Choosing moments to bound the energy of a C₁₀H₁₀ hydrocarbon with one square in the Hubbard model

The molecule is C₁₀H₁₀, with the SMILES C=CC=C1C=C(C=C)C1=C. Its 10 carbons, numbered in that order, have one π orbital each, and the 10 bonds are 1–2–…–8, 9–10, 4–9 and 6–9. The Hamiltonian is H = −t Σ hᵢⱼ + U Σ nᵢ↑nᵢ↓, where hᵢⱼ = Σσ (c†ᵢσ cⱼσ + h.c.) hops along a bond. Here t = 1 and U = 3, so energies are in units of t.

E₀ is the lowest energy of this finite lattice model with 10 π electrons. Which of 10 families of constraints raise a lower bound on it most cheaply?

Bounds are rounded outwards (lower ones down, upper ones up). Unless stated otherwise, gaps and percentages come from the printed numbers.

The Hückel levels are ±2.381, ±1.555, ±1.150, ±0.686 and ±0.342, so 10 free electrons close a shell below a gap of 0.684, at a total of −12.23. With the interaction, the best determinant found, which breaks spin symmetry with |n↑ − n↓| up to 0.78, gives E₀ ≤ −5.662, and a Lanczos vector of spin 0 over 63,504 determinants gives E₀ ≤ −6.684. Their difference, 1.022, serves as the correlation energy.

A ground state makes the matrix ⟨A†B⟩ positive semidefinite for A, B in any list of operators, and has ⟨A†(Σnᵢ − 10)⟩ = 0, so the least ⟨H⟩ under these conditions is a lower bound. The first list has 1, cᵢσ, nᵢ, nᵢ↑nᵢ↓, cᵢ↑cᵢ↓, the spins Sᵢ and their adjoints. Averaging over spin rotations and particle–hole conjugation leaves 215 unknown moments, and the bound is −12.230, which up to rounding is no better than dropping the interaction. No state has the optimal moments found. They make atom 9 empty, single and double with probabilities p₀ = 0.000, p₁ = 1.000 and p₂ = 0.000, for which Cauchy–Schwarz limits √(⟨h₄₉⟩² + ⟨h₆₉⟩² + ⟨h₉,₁₀⟩²) to √(8p₁)(√p₀ + √p₂) = 0.00, yet they have √(0.651² + 0.688² + 1.754²) = 1.99.

At atom 4 the equations of motion are
  [c₄↑, H] = −c₃↑ − c₅↑ − c₉↑ + 3n₄↓c₄↑,
  [n₄↓c₄↑, H] = 3n₄↓c₄↑ − (n₄↓c₃↑ − S⁻₄c₃↓ + c†₃↓c₄↑c₄↓) − (n₄↓c₅↑ − S⁻₄c₅↓ + c†₅↓c₄↑c₄↓) − (n₄↓c₉↑ − S⁻₄c₉↓ + c†₉↓c₄↑c₄↓).
They suggest some of these 10 candidates, each taken together with adjoints, spin-rotated images and i ↔ j:
- Hubbard operators: nᵢ↓cᵢ↑ on the 10 atoms
- singlet pairs: cᵢ↑cⱼ↓ − cᵢ↓cⱼ↑ on the 10 bonds
- triplet pairs: cᵢ↑cⱼ↑ on the 10 bonds
- spin-dressed electrons: Sᶻᵢcⱼ↑ + S⁻ᵢcⱼ↓ on the 10 bonds
- pair-dressed holes: c†ⱼ↓cᵢ↑cᵢ↓ on the 10 bonds
- spin-3/2 operators: S⁺ᵢcⱼ↓ on the 10 bonds
- electron triples: cᵢ↑cᵢ↓cⱼ↑ on the 10 bonds
- distant spin dressings: Sᶻᵢcₖ↑ + S⁻ᵢcₖ↓ on the 11 pairs i, k two bonds apart
- distant pairs: cᵢσ cₖσ′ on the 11 pairs i, k two bonds apart
- three-site density matrices: ρ ⪰ 0 on the 13 connected triples

Each round tries every candidate left. The table gives the share of the remaining gap that it closes, and in brackets the moments that it adds. Of those that close at least 2% and a third of the round's largest share, the best per added moment is kept. A row ends when its family is kept. We stop after six rounds. Figures for sets whose bounds aren't printed use unrounded values.

candidate | round 1 | round 2 | round 3 | round 4 | round 5 | round 6
Hubbard operators | 88% (65)
singlet pairs | 50% (45) | 0% (45) | 0% (45) | 0% (45) | 0% (45) | 3% (32)
triplet pairs | 0% (45) | 0% (45) | 0% (45) | 0% (45) | 0% (45) | 0% (32)
spin-dressed electrons | 0% (167) | 57% (237)
pair-dressed holes | 55% (144) | 8% (224) | 6% (378) | 3% (378) | 5% (500) | 18% (422)
spin-3/2 operators | 0% (113) | 0% (103) | 27% (64)
electron triples | 0% (113) | 0% (103) | 0% (103) | 0% (103) | 0% (103) | 0% (64)
distant spin dressings | 0% (191) | 37% (279) | 49% (447) | 30% (417)
distant pairs | 0% (220) | 0% (198) | 11% (198) | 0% (198) | 0% (181) | 0% (168)
three-site density matrices | 76% (474) | 27% (442) | 34% (377) | 9% (377) | 9% (351)

round | added | moments | largest block | seconds for the kept set | E₀ ≥ | gap/correlation energy
1 | Hubbard operators | 280 | 20 | 0.1 | −7.374 | 68%
2 | spin-dressed electrons | 517 | 40 | 0.4 | −6.981 | 29%
3 | spin-3/2 operators | 581 | 40 | 0.5 | −6.901 | 21%
4 | distant spin dressings | 998 | 62 | 1.6 | −6.835 | 15%
5 | three-site density matrices | 1349 | 62 | 3.1 | −6.821 | 13%
6 | pair-dressed holes | 1771 | 82 | 5.8 | −6.797 | 11%

The spin-dressed electrons work together with the Hubbard operators: they raise the bound by under 0.001 in round 1, but by 0.393 in round 2. Once the Hubbard operators are in, the gain from three-site density matrices falls from 4.197 to 0.188. Leaving one family out of the final set multiplies its gap by 3.9 (Hubbard operators), 2.1 (spin-dressed electrons), 1.00 (spin-3/2 operators), 1.44 (distant spin dressings), 1.28 (three-site density matrices) and 1.21 (pair-dressed holes).

Here are some uncertified moments of the optima found, beside the trial state's. Spin correlations are left out where the energy needn't fix them yet.

moment | round 1 | round 2 | round 6 | trial state
⟨n₁↑n₁↓⟩ | 0.077 | 0.089 | 0.095 | 0.100
⟨n₂↑n₂↓⟩ | 0.124 | 0.129 | 0.130 | 0.131
⟨n₃↑n₃↓⟩ | 0.105 | 0.118 | 0.128 | 0.130
⟨n₄↑n₄↓⟩ | 0.120 | 0.134 | 0.141 | 0.145
⟨n₅↑n₅↓⟩ | 0.090 | 0.108 | 0.117 | 0.125
⟨h₁₂⟩ | 1.341 | 1.365 | 1.377 | 1.434
⟨h₂₃⟩ | 1.043 | 0.962 | 0.906 | 0.842
⟨h₃₄⟩ | 1.091 | 1.173 | 1.241 | 1.271
⟨h₄₅⟩ | 0.927 | 0.881 | 0.831 | 0.791
⟨h₄₉⟩ | 0.702 | 0.643 | 0.620 | 0.596
⟨S₁·S₂⟩ | – | −0.465 | −0.454 | −0.480
⟨S₂·S₃⟩ | – | −0.263 | −0.203 | −0.168
⟨S₃·S₄⟩ | – | −0.365 | −0.355 | −0.363
⟨S₄·S₅⟩ | – | −0.253 | −0.192 | −0.156

The mean occupations per one-electron orbital, each rounded on its own, are:

level | round 1 | round 2 | round 6 | trial state
−2.381 | 1.954 | 1.923 | 1.919 | 1.917
−1.555 | 1.901 | 1.879 | 1.873 | 1.868
−1.150 | 1.838 | 1.836 | 1.827 | 1.822
−0.686 | 1.675 | 1.736 | 1.749 | 1.752
−0.342 | 1.415 | 1.565 | 1.597 | 1.646
0.342 | 0.585 | 0.435 | 0.402 | 0.354
0.686 | 0.325 | 0.264 | 0.251 | 0.248
1.150 | 0.162 | 0.164 | 0.173 | 0.178
1.555 | 0.099 | 0.121 | 0.126 | 0.132
2.381 | 0.046 | 0.078 | 0.081 | 0.083

With the multipliers checked in interval arithmetic, the families kept give −6.797 ≤ E₀ ≤ −6.684. For other values of U, here is the bracket with the first list and Hubbard operators, and the share of it that one more family closes.

U | 1 | 2 | 4 | 8 | 16
E₀ ≤ | −9.953 | −8.116 | −5.593 | −3.235 | −1.699
E₀ ≥ | −10.101 | −8.552 | −6.451 | −4.188 | −2.364
singlet pairs | 0% | 0% | 0% | 0% | 0%
triplet pairs | 0% | 0% | 0% | 0% | 0%
spin-dressed electrons | 55% | 57% | 57% | 58% | 60%
pair-dressed holes | 13% | 10% | 7% | 5% | 2%
spin-3/2 operators | 0% | 0% | 0% | 0% | 0%
electron triples | 0% | 0% | 0% | 0% | 0%
distant spin dressings | 44% | 40% | 34% | 25% | 14%
distant pairs | 0% | 0% | 0% | 0% | 0%
three-site density matrices | 15% | 23% | 30% | 38% | 43%